Spin conditions in density-matrix bounds: the 1-methylvinyl radical (CH₃CCH₂) with its H1–C1–C2–C3 dihedral at 55°, (5e, 5o)

The model geometry is Cs, with these bond lengths in Å: C1–C2 1.32; C2–C3 1.47; C1–H1 1.10; C1–H2 1.09; C3–H3, C3–H5 1.10; C3–H4 1.10. Angles: C1–C2–C3 141°, H4–C3–C2 111°, H3–C3–C2 111°, H1–C1–C2 122°, H2–C1–C2 122°. Dihedrals: H3–C3–C2–C1 120°, C1–C2–C3–H4 0°, H1–C1–C2–C3 0°, H2–C1–C2–C3 180°. From there the two halves turn rigidly about C1–C2, until the dihedral H1–C1–C2–C3 is 55°. H is the Coulomb Hamiltonian of 5 electrons in the 5 natural orbitals of a doublet CASSCF/cc-pVDZ solution, with 9 inner orbitals kept full. This finite model is defined by its integrals in double precision, and its lower bounds say nothing about the continuum.

Orbitals (main atomic weights):
1: σ(C1–C2); C1 2p 38%, C2 2p 31%, C2 2s 18%
2: π(C1–C2); C1 2p 50%, C2 2p 45%
3: on C2; C2 2p 82%
4: π*(C1–C2); C1 2p 48%, C2 2p 46%
5: σ*(C1–C2); C2 2s 27%, C1 2p 24%, C1 2s 24%

The determinant Φ with occupations |22100⟩ and unpaired spins up lies at −116.4127 hartree. E is H's lowest doublet eigenvalue, in millihartree (mEh) from there, and −E will be called the correlation energy. How much does each way of imposing the spin tighten the lower bound, and can the bounds order the doublet and the quartet of this H?

Energy bounds are rounded outwards (lower ones down, upper ones up). The gaps and percentages that follow come from the printed numbers.

⟨H⟩ is linear in the one- and two-electron density matrices (the moments), so its minimum under conditions that every state obeys is a lower bound, here certified in interval arithmetic. The minimizing moments are called the optimum. With annihilators a, occupations n = a†a and their total N, ⟨B†B⟩ ≥ 0 for any linear combination B of monomials aa (D), a†a† (Q) or a†a (G). For aaa (T1) or a†aa (T2), the three-electron terms cancel in ⟨B†B + BB†⟩ ≥ 0. T2′ is ⟨B†B + CC†⟩ ≥ 0, where C is of type a†aa and B adds single annihilators to it.

Full CI (75 doublet functions) gives a state Ψ with the leading weights |22100⟩ 0.938, |20120⟩ 0.037, |21110⟩ 0.010, |11111⟩ 0.0081, |02102⟩ 0.0029, |12101⟩ 0.0010 and occupations 1.984, 1.903, 1.000, 0.096, 0.017. Ψ proves E ≤ −59.903 and is numerically exact, so a lower bound's gap to that is its own slack. The lowest quartet (led by |21110⟩ 0.985, |12110⟩ 0.0055) is at most 121.431 and the lowest sextet (led by |11111⟩ 1.00) is at most 1069.1.

With only ⟨X(N − 5)⟩ = 0, for X = 1 or a†a, every spin is admitted. ⟨X(S_z − 1/2)⟩ = 0 admits every S ≥ 1/2. ⟨S²⟩ = 3/4 can also be put on spin-averaged moments. One can also fix ⟨S²⟩ together with any S_z of the doublet. In the top component, S_z = 1/2, which is Ψ's and has 3 ↑ and 2 ↓ electrons, ⟨S₋S₊⟩ = 3/4 − 1/2×3/2 = 0, so ⟨XS₊⟩ = 0 as well.

Lower bounds on E, with gaps over the correlation energy:
imposed | moments | DQG | DQG+T1 | DQG+T1+T2′ | seconds | ⟨S²⟩ at DQG
no spin | 190 | −67.69 (13%) | −61.417 (2.5%) | −60.077 (0.29%) | 0.07/0.1/0.5 | 0.77
S², averaged | 190 | −67.57 (13%) | −61.123 (2.0%) | −60.072 (0.28%) | 0.05/0.09/0.4 | 0.75
S_z = 1/2 alone | 465 | −62.21 (3.9%) | −60.299 (0.66%) | −59.933 (0.050%) | 0.2/0.3/2.0 | 0.75
S², S_z = 1/2, S₊ | 465 | −62.06 (3.6%) | −60.294 (0.65%) | −59.925 (0.037%) | 0.2/0.3/2.0 | 0.75

The top component closes 72% of the averaged DQG gap.

Even in the top component, the DQG optimum violates T1, for example on orbitals 1 [σ(C1–C2)], 3 [on C2] and 5 [σ*(C1–C2)]. Take B₁ = a₅↓a₅↑a₃↑ and B₂ = a₅↑a₃↓a₁↑ (braces are anticommutators).
rounded mean of | Ψ | DQG
{B₁†, B₁} = n₃↑n₅↑n₅↓ + (1−n₃↑)(1−n₅↑)(1−n₅↓) = 1 − n₃↑ − n₅↑ − n₅↓ + n₃↑n₅↑ + n₃↑n₅↓ + n₅↑n₅↓ | 0.0104 | 0.0109
{B₂†, B₂} = n₁↑n₃↓n₅↑ + (1−n₁↑)(1−n₃↓)(1−n₅↑) | 0.0015 | 0.0008
{B₁†, B₂} = −[n₅↑ + (1−n₅↑)]a†₃↑a†₅↓a₃↓a₁↑ = −a†₃↑a†₅↓a₃↓a₁↑ | 0.0035 | 0.0045
In the last column the cross term's size exceeds the Cauchy–Schwarz limit √(0.0109×0.0008) = 0.0030. For B = B₁ − 2B₂, ⟨B†B + BB†⟩ = 0.0109 + 4×0.0008 − 4×0.0045 = −0.0039, against 0.0024 in Ψ. Alone, this 2×2 block gives E ≥ −61.99, closing 3.2% of the gap.

There too, the DQG optimum violates T2, for example on orbitals 1 [σ(C1–C2)], 3 [on C2] and 5 [σ*(C1–C2)]. Take B₁ = a†₃↑a₁↓a₁↑ and B₂ = a†₃↓a₅↓a₁↓.
rounded mean of | Ψ | DQG
{B₁†, B₁} = n₁↑n₁↓(1−n₃↑) + (1−n₁↑)(1−n₁↓)n₃↑ = n₃↑ + n₁↑n₁↓ − n₁↑n₃↑ − n₁↓n₃↑ | 0.0105 | 0.0106
{B₂†, B₂} = n₁↓(1−n₃↓)n₅↓ + (1−n₁↓)n₃↓(1−n₅↓) | 0.0017 | 0.0009
{B₁†, B₂} = −[n₁↓ + (1−n₁↓)]a†₁↑a†₃↓a₅↓a₃↑ = −a†₁↑a†₃↓a₅↓a₃↑ | 0.0035 | 0.0045
In the last column the cross term's size exceeds the Cauchy–Schwarz limit √(0.0106×0.0009) = 0.0031. For B = B₁ − 2B₂, ⟨B†B + BB†⟩ = 0.0106 + 4×0.0009 − 4×0.0045 = −0.0038, against 0.0033 in Ψ. Alone, this 2×2 block gives E ≥ −61.98, closing 3.7% of the gap.

With averaged moments, the DQG optimum violates T1, for example on orbitals 2 [π(C1–C2)], 3 [on C2] and 4 [π*(C1–C2)]. Take B₁ = a₄↓a₄↑a₃↑ and B₂ = a₄↑a₃↓a₂↑.
rounded mean of | averaged Ψ | DQG
{B₁†, B₁} = n₃↑n₄↑n₄↓ + (1−n₃↑)(1−n₄↑)(1−n₄↓) = 1 − n₃↑ − n₄↑ − n₄↓ + n₃↑n₄↑ + n₃↑n₄↓ + n₄↑n₄↓ | 0.490 | 0.492
{B₂†, B₂} = n₂↑n₃↓n₄↑ + (1−n₂↑)(1−n₃↓)(1−n₄↑) | 0.007 | 0.005
{B₁†, B₂} = −[n₄↑ + (1−n₄↑)]a†₃↑a†₄↓a₃↓a₂↑ = −a†₃↑a†₄↓a₃↓a₂↑ | −0.048 | −0.075
In the last column the cross term's size exceeds the Cauchy–Schwarz limit √(0.492×0.005) = 0.050. For B = B₁ + 5B₂, ⟨B†B + BB†⟩ = 0.492 + 25×0.005 − 10×0.075 = −0.133, against 0.185 in the averaged Ψ.

The quartet is bounded with averaged moments and ⟨S²⟩ = 15/4. With the top component's bounds and the two trial energies, that encloses its height above the doublet.
conditions | quartet ≥ | at least | at most
DQG | 116.50 | 116.50 − (−59.903) = 176.403 | 121.431 − (−62.06) = 183.491
DQG+T1 | 121.091 | 121.091 − (−59.903) = 180.994 | 121.431 − (−60.294) = 181.725
DQG+T1+T2′ | 121.385 | 121.385 − (−59.903) = 181.288 | 121.431 − (−59.925) = 181.356
DQG proves that the doublet is the lower of the two in these orbitals, and the last rung pins the splitting to a width of 0.068, or 0.037% of the trial energies' difference.